Bose–Hubbard model on the square–octagon lattice at fixed chemical potential: moment bootstrap

Each site of the infinite square–octagon lattice (the 4.8.8 tiling, whose squares are joined by link bonds) holds any number of bosons, n = b†b. A site has 2 square bonds and 1 link bond.
H = −Σ_square (b_i†b_j + h.c.) − 0.1 Σ_link (b_i†b_j + h.c.) + Σ n_i(n_i − 1).
Bound e, the lowest energy per site over all particle numbers.

Bounds and proved ranges are rounded outwards (lower ends down, upper ends up). Gaps come from the rounded bounds.

For a first lower bound, dropping (b_i − b_j)†(b_i − b_j) ≥ 0 from every bond leaves n(n − 1) − 2.1n on each site. For n = 0, 1, 2, … this convex function starts 0, −2.1, −2.2, −0.3, 3.6, so e ≥ −2.2.

Trial states give the upper bounds −1.4202 from a mean-field product with ⟨n⟩ = 1.28 and |⟨b⟩| = 1.09; −1.5357 from a product of clusters of 4 sites.

The bootstrap works with the moments of a large periodic lattice's ground state, which stays a ground state when averaged over the space group, complex conjugation and the global phase. Let 1 be a neighbour of site 0 across a square bond and 2 be a neighbour across a link bond, and average over the choices. Then
e = ⟨b†²b²⟩ − 2⟨b₀†b₁⟩ − 0.1⟨b₀†b₂⟩.
Minimizing this under constraints that the ground state obeys gives a lower bound. For any operators O, the matrix ⟨O†O′⟩ is positive (positivity), and ⟨[H, O]⟩ = 0 (stationarity). As no O can lower the energy, the matrix G(O, O′) = ½⟨O†[H, O′] + O′†[H, O]⟩ is positive too (stability). For example,
G(b, b) = −2⟨b†²b²⟩ + 2⟨b₀†b₁⟩ + 0.1⟨b₀†b₂⟩
G(b†, b†) = 4⟨n⟩ + 2⟨b†²b²⟩ − 2⟨b₀†b₁⟩ − 0.1⟨b₀†b₂⟩
G(n, n) = 2⟨b₀†b₁⟩ + 0.1⟨b₀†b₂⟩
G(b², b²) = −2⟨b†²b²⟩ − 4⟨b†³b³⟩ + 4⟨b₀†²b₀b₁⟩ + 0.2⟨b₀†²b₀b₂⟩
G(b†b², b†b²) = −2⟨b†²b²⟩ − 6⟨b†³b³⟩ − 2⟨b†⁴b⁴⟩ + 4⟨b₀†²b₀b₁⟩ + 0.2⟨b₀†²b₀b₂⟩ + 2⟨b₀†³b₀²b₁⟩ + 0.1⟨b₀†³b₀²b₂⟩
G(b†², b†²) = 4 + 32⟨n⟩ + 26⟨b†²b²⟩ + 4⟨b†³b³⟩ − 8⟨b₀†b₁⟩ − 0.4⟨b₀†b₂⟩ − 4⟨b₀†²b₀b₁⟩ − 0.2⟨b₀†²b₀b₂⟩
G(b, b†b²) = −2⟨b†²b²⟩ − 2⟨b†³b³⟩ + 2⟨b₀†²b₀b₁⟩ + 0.1⟨b₀†²b₀b₂⟩

The first rung is positivity for the operators 1, b₀², b₀³, and b, b† and n on site 0 and its 3 neighbours. Later rungs add stationarity and stability, which grow with the moments in use, and these groups of operators with their adjoints (not counting any that the first rung has):
hops (6 operators): b_i†b_j, n_j on bonds at site 0
far (48 operators): b within four steps
two-step (16 operators): b_i†b_k for two-step paths that contain site 0
cubics (32 operators): b_i, n_i b_i, n_i b_j, b_i†b_j² on the hops' bonds
pairs (13 operators): b_i², b_i b_j there
quartics (19 operators): b_i†²b_i², b_i†²b_i b_j, n_i n_j there
integers: ⟨O†(n₀ − m)(n₀ − m − 1)O′⟩ is positive, for m = 0…3 and O of degree 2 or less
Each dual certificate is checked in interval arithmetic. Its residual is controlled by a priori bounds ⟨b†ᵏbᵏ⟩ ≤ 2.1, 2.2, 3.2, 5.1, … for k = 1, 2, …, which follow from G(bᵏ, bᵏ) ≥ 0.

Each row keeps the earlier constraints. Where there was a choice, the first column shows the gap that each candidate would leave, and the best was taken. Gaps to −1.5357 are relative to the size of the best trial state's hopping energy, which is 2.58.
gap if added | added | moments | largest matrix | e ≥ | gap | seconds (other candidates excluded)
– | first rung | 11 | 5 | −2.4026 | 34% | 0.02
– | stationarity and stability | 20 | 5 | −2.4026 | 34% | 0.03
hops 6.2%, far 34%, two-step 18%, cubics 9.3%, pairs 34%, quartics 27%, integers 26% | hops | 77 | 11 | −1.6964 | 6.2% | 0.05
far 6.1%, two-step 4.1%, cubics 3.8%, pairs 5.1%, quartics 3.6%, integers 6.2% | quartics | 174 | 30 | −1.6275 | 3.6% | 0.09
far 3.5%, two-step 1.8%, cubics 3.1%, pairs 3.5%, integers 3.5% | two-step | 247 | 46 | −1.5820 | 1.8% | 0.1
far 1.7%, cubics 1.5%, pairs 1.7%, integers 1.8% | cubics | 436 | 46 | −1.5746 | 1.5% | 0.4
far 1.1%, pairs 1.5%, integers 1.5% | far | 1102 | 46 | −1.5646 | 1.1% | 3
pairs 1.1%, integers 1.1% | pairs | 1102 | 46 | −1.5646 | 1.1% | 3
– | integers | 1110 | 46 | −1.5646 | 1.1% | 3
The last rung has 171 stationarity equations. Its gap is 3.2% without stability, 1.8% without two-step, 1.7% without quartics, 1.6% without cubics, 1.5% without hops, 1.5% without far, 1.2% without stationarity and still 1.1% without integers or without pairs.

Some optimal moments of the first and last rungs follow. They are uncertified, and quantities at an optimum use their unrounded values. Extremizing a moment on the last rung, with the energy held below the best trial state's, proves a range for it. A dash marks a first-rung moment that isn't in e.
moment | first rung | last rung | proved range
⟨n⟩ | 1.55 | 1.33 | 1.22 to 1.44
⟨b†²b²⟩ | 0.85 | 1.03 | 0.83 to 1.26
⟨b₀†b₁⟩ | 1.55 | 1.25 | 1.14 to 1.35
⟨b₀†b₂⟩ | 1.55 | 1.01 | 0.54 to 1.22
⟨n₀n₁⟩ | – | 1.56 | 1.29 to 1.85
⟨b†³b³⟩ | – | 0.43 | 0.27 to 0.59
At the last optimum, G(b, b†b²)² ≤ G(b, b) G(b†b², b†b²) reads 0.375² ≤ 0.534 × 1.62. The density is strictly between 1 and 2, which excludes a Mott insulator of integer filling. Maximizing e under the same constraints, with no trial state, gives e ≤ −0.6483. In all, −1.5646 ≤ e ≤ −1.5357. Fitted to the last rung's moments, the operator A ≈ b₀ + 0.41n₀b₀ − 0.64 Σ_square b_j − 0.044 Σ_link b_j + 0.045n₀ Σ_square b_j − 0.018n₀ Σ_link b_j − 0.072 Σ_square n_j b_j − 0.014 Σ_link n_j b_j has ⟨A†A⟩ = 0.0020 before rounding, against 1.3 for its first term alone, so its square is a nearly tight constraint.

With stationarity, stability, hops, quartics and two-step added, at other chemical potentials:
coefficient of Σ n | e ≥ | trial state's e | ⟨n⟩
1 | −0.520 | −0.484 | 0.58 to 0.93
1/2 | −0.983 | −0.941 | 0.85 to 1.21
−1/2 | −2.315 | −2.262 | 1.36 to 1.74
−1 | −3.179 | −3.121 | 1.61 to 2.01